Closed walks for free fermions on an infinite decorated chain of five sites per cell

Each site has one fermion mode, and the number of particles is free. H is the sum of h over all shifts of the site numbers by multiples of 5. Enclose the ground-state energy per cell, e₀, for
  (a) h = (−c₁†c₃ − c₁†c₅ − c₁†c₇ − c₂†c₄ − c₃†c₄ − c₃†c₆ − c₄†c₆ − c₄†c₁₀ − c₅†c₇ + h.c.)
  (b) h = (c₁†c₃ − c₁†c₅ + c₁†c₇ − c₂†c₄ − c₃†c₄ − c₃†c₆ − c₄†c₆ − c₄†c₁₀ + c₅†c₇ + h.c.)
  (c) h = (−2c₁†c₃ − c₁†c₅ − 2c₁†c₇ + c₂†c₄ − 2c₃†c₄ − 2c₃†c₆ + c₄†c₆ − c₄†c₁₀ − c₅†c₇ + h.c.)

Bounds, including intermediate ones, are rounded outwards (lower ones down, upper ones up). Percentages come from the rounded numbers as printed.

(a) Let T be the one-particle matrix, with traces per cell. Filling its negative levels gives e₀ = (tr T − S)/2, with S = tr |T|. S is bounded through the traces of powers of T, which are sums over closed walks. Here tr T = 0. Applied to each site's unit vector, T, T² and T³ give the nonzero amplitudes (with × marking repeats)
  site 1: {−1 ×5}, {1 ×7, 2 ×2, 5}, {−9, −8 ×3, −7, −6, −2 ×4, −1 ×12}
  site 2: {−1 ×3}, {1 ×7, 2, 3}, {−8, −6 ×2, −3 ×2, −2 ×5, −1 ×6}
  site 3: {−1 ×3}, {1 ×9, 2, 3}, {−8, −7 ×2, −3 ×2, −2 ×5, −1 ×8}
  site 4: {−1 ×4}, {1 ×6, 2 ×2, 4}, {−9, −8, −7, −6, −4, −3, −2 ×4, −1 ×9}
  site 5: {−1 ×3}, {1 ×5, 2 ×2, 3}, {−8 ×2, −6, −4, −3, −2 ×2, −1 ×9}
Their squared norms add up to tr T² = 5 + 3 + 3 + 4 + 3 = 18, tr T⁴ = 40 + 20 + 22 + 30 + 22 = 134 and tr T⁶ = 386 + 180 + 208 + 280 + 206 = 1260. By Hölder's inequality, √((tr T²)³/tr T⁴) ≤ S ≤ √(n tr T²) for n sites. That is √(18³/134) ≤ S ≤ √(5·18), or 6.5971 ≤ S ≤ 9.4869.

By the rows' sums of absolute values, every level has a size x between 0 and 5. Sum over the levels a polynomial that is nonnegative there, and whose only odd power is x:
  (x − 2)²(5 − x)(x + 9) = −x⁴ + 57x² − 196x + 180, so S ≤ (−134 + 57·18 + 180·5)/196 = 64/7 ≤ 9.1429
  (x² − 4x + 3)²(x² + 8x + 19) = x⁶ − 23x⁴ + 235x² − 384x + 171, so S ≤ (1260 − 23·134 + 235·18 + 171·5)/384 = 3263/384 ≤ 8.4974
  x(2x − 5)²(5 − x)(8x² + 80x + 225) = −32x⁶ + 1300x⁴ − 18125x² + 28125x, so S ≥ (32·1260 − 1300·134 + 18125·18)/28125 ≥ 6.8398
Finally, e₀ = −S/2.

Hence −4.2487 ≤ e₀ ≤ −3.4199, a gap of 24% of the upper bound's depth below the spectrum's mean (at 0). A grid of wavevectors gives −4.007 (uncertified).

(b) Here tr T = 0. Applied to each site's unit vector, T, T² and T³ give the nonzero amplitudes
  site 1: {−1 ×3, 1 ×2}, {−1 ×5, 1 ×2, 2 ×2, 5}, {−9, −8 ×2, −6, −2, −1, 1 ×11, 2, 7, 8}
  site 2: {−1, 1 ×2}, {−2, −1 ×3, 1 ×4, 3}, {−6, −2 ×2, −1 ×5, 1, 2 ×2, 3 ×2, 6, 8}
  site 3: {−1 ×2, 1}, {−1 ×5, 1 ×4, 2, 3}, {−8, −7, −3, −2, −1 ×2, 1 ×6, 2 ×2, 3, 7}
  site 4: {−1 ×4}, {−2, −1 ×4, 1 ×2, 2, 4}, {−9, −8, −7, −6, −4, −1, 1 ×8, 2 ×3, 3}
  site 5: {−1 ×2, 1}, {−1 ×3, 1 ×2, 2 ×2, 3}, {−8 ×2, −4, −3, −1, 1 ×8, 2 ×2, 6}
So tr T² = 5 + 3 + 3 + 4 + 3 = 18, tr T⁴ = 40 + 20 + 22 + 30 + 22 = 134 and tr T⁶ = 378 + 176 + 200 + 276 + 206 = 1236. By Hölder's inequality, √(18³/134) ≤ S ≤ √(5·18), or 6.5971 ≤ S ≤ 9.4869.

Now x ≤ 5:
  (x − 2)²(5 − x)(x + 9) = −x⁴ + 57x² − 196x + 180, so S ≤ (−134 + 57·18 + 180·5)/196 = 64/7 ≤ 9.1429
  (x² − 4x + 3)²(x² + 8x + 19) = x⁶ − 23x⁴ + 235x² − 384x + 171, so S ≤ (1236 − 23·134 + 235·18 + 171·5)/384 = 3239/384 ≤ 8.4349
  x(2x − 5)²(5 − x)(8x² + 80x + 225) = −32x⁶ + 1300x⁴ − 18125x² + 28125x, so S ≥ (32·1236 − 1300·134 + 18125·18)/28125 ≥ 6.8125
Finally, e₀ = −S/2.

Hence −4.2175 ≤ e₀ ≤ −3.4062, a gap of 24% of the upper bound's depth below the spectrum's mean (at 0). A grid of wavevectors gives −3.983.

(c) Here tr T = 0. Applied to each site's unit vector, T, T² and T³ give the nonzero amplitudes
  site 1: {−2 ×3, −1, 1}, {−2 ×2, 1 ×3, 4 ×3, 5, 14}, {−46, −44, −31, −20, −8 ×3, −4 ×3, −2 ×2, −1, 1, 2, 4 ×4, 5, 6, 18}
  site 2: {−2, −1, 1}, {−2, −1 ×2, 1 ×2, 2, 4 ×2, 6}, {−31, −9, −8 ×2, −6, −4 ×2, −2 ×3, −1 ×3, 5, 12}
  site 3: {−2 ×3}, {−2 ×4, 2, 4 ×5, 12}, {−46, −44, −32, −10, −8, −4 ×2, −2 ×4, 2, 4 ×3, 8}
  site 4: {−2, −1, 1 ×2}, {−2 ×3, −1 ×3, 4, 5, 7}, {−32, −11, −10, −9, −8, −4 ×2, −1 ×2, 1, 2, 4 ×5, 10, 12, 18}
  site 5: {−1 ×3}, {−1 ×3, 1, 2 ×2, 3, 4}, {−20, −11, −8, −6, −4 ×2, −2 ×2, −1 ×2, 1 ×2, 2 ×3}
So tr T² = 14 + 6 + 12 + 7 + 3 = 42, tr T⁴ = 280 + 80 + 244 + 105 + 37 = 746 and tr T⁶ = 6116 + 1422 + 5404 + 2077 + 677 = 15696. By Hölder's inequality, √(42³/746) ≤ S ≤ √(5·42), or 9.9656 ≤ S ≤ 14.4914.

Now x ≤ 8:
  (2x − 5)²(8 − x)(x + 13) = −4x⁴ + 491x² − 2205x + 2600, so S ≤ (−4·746 + 491·42 + 2600·5)/2205 ≤ 13.8948
  (x² − 6x + 7)²(x² + 12x + 43) = x⁶ − 51x⁴ + 1191x² − 3024x + 2107, so S ≤ (15696 − 51·746 + 1191·42 + 2107·5)/3024 ≤ 12.6346
  x(x − 4)²(8 − x)(x² + 16x + 72) = −x⁶ + 104x⁴ − 3712x² + 9216x, so S ≥ (15696 − 104·746 + 3712·42)/9216 = 1469/144 ≥ 10.2013
Finally, e₀ = −S/2.

Hence −6.3173 ≤ e₀ ≤ −5.1006, a gap of 24% of the upper bound's depth below the spectrum's mean (at 0). A grid of wavevectors gives −5.949.